Three proposed lower bounds for masses 3, 1 and ∞ and charges −1, −1 and 8

In the 3D continuum (ħ = 1), three particles with masses 3, 1 and ∞ and charges −1, −1 and 8 have
H = p₁²/6 + p₂²/2 + 1/r₁₂ − 8/r₁₃ − 8/r₂₃.
E is the bottom of the spectrum, with particle 3 fixed.
Test these claims.
(a) In the bare ground state ⟨r₁₂⟩ ≤ 0.2002, so Cauchy–Schwarz bounds 1/r₁₂ by 1/0.2002 times its projector, and E ≥ −128 + 1/0.2002.
(b) In exp(−24r₁₃ − 8r₂₃), H has a mean of −120.875 and a variance of 40.25. Free particles have energy 0, so by Temple's inequality E ≥ −120.875 − 40.25/120.875.
(c) 1/r₁₂ ≥ 1/(r₁₃ + r₂₃) ≥ (1/r₁₃ + 1/r₂₃)/4 lowers both attractions by 1/4, so E ≥ −3·(31/4)²/2 − (31/4)²/2.

Final and intermediate bounds are rounded outwards (lower ones down, upper ones up) unless marked otherwise, with their coefficients rounded in the safe direction and a claim's variance up. Gaps come from the printed bounds.

1. A trial state. Any state's mean energy bounds E from above. Put r₁₂ = x + y, r₁₃ = x + z, r₂₃ = y + z, with volume r₁₂r₁₃r₂₃ dx dy dz. For the weight exp(−αx − βy − γz), let Π = αβγ. In units of 1/Π³, the overlap (the integral of 1) is 2(α + β + γ)(αβ + αγ + βγ) − 4Π, and the integral of 1/r₁₂ is 2α²β² + (α + β + γ)Π. By parts, ψ = e^(−F) has ⟨p²⟩ = ⟨∇²F⟩/2. Take ψ = exp(−5r₁₃ − 3r₂₃/2).
ψ² has (α, β, γ) = (10, 3, 13), Π = 390 and overlap 2·26·199 − 4·390 = 8788. 1/r₁₂ gives 2·30² + 10140 = 11940, 1/r₁₃ gives 2·130² + 10140 = 43940 and 1/r₂₃ gives 2·39² + 10140 = 13182.
Then p₁² gives 5·43940 = 219700 and p₂² gives (3/2)·13182 = 19773. The kinetic energy is (1/6)·219700 + (1/2)·19773 = 279019/6 and the net attraction is −11940 + 8·43940 + 8·13182 = 445036.
Multiplying the exponents by λ gives ⟨H⟩ ≤ 5.29167λ² − 50.6413λ. At λ ≈ 4.785, E ≤ −50.6413²/(4·5.29167) ≤ −121.15.

2. A bound that holds. Without 1/r₁₂ the ground state is exp(−24r₁₃ − 8r₂₃), at −96 − 32 = −128, and the next level is 24 higher. The bare ground state has ⟨r₁₂⟩ = 3/48 + 3/16 − (3·24² + 7·24·8 + 3·8²)/(2·32³) ≤ 0.2002, so by Cauchy–Schwarz 1/r₁₂ is at least 1/0.2002 times its projector. That lifts this one state and leaves the next level where it is.
E ≥ −128 + min(1/0.2002, 24) ≥ −123.01.

3. The claims.
(a) comes to −123.01 (rounded down), and is sound. States orthogonal to the bare one get no repulsion from the projector, and start 24 higher, which is at least 1/0.2002 ≈ 4.995.
(b) comes to about −121.21, which the bounds here don't decide. The argument fails. Temple needs the rest of the spectrum to lie above 0, but a continuum already starts at −96.
(c) comes to −120.13 (rounded down), and is false: the trial state lies at least 1.02 below it. The second inequality is reversed: at the radii 1/24 and 1/4 its sides are 3.43 and 7.

Result: −123.01 ≤ E ≤ −121.15. Relative to the trial state's total binding, 121.15, the gaps are 1.5% (Bazley) and 1.5% (claim (a)).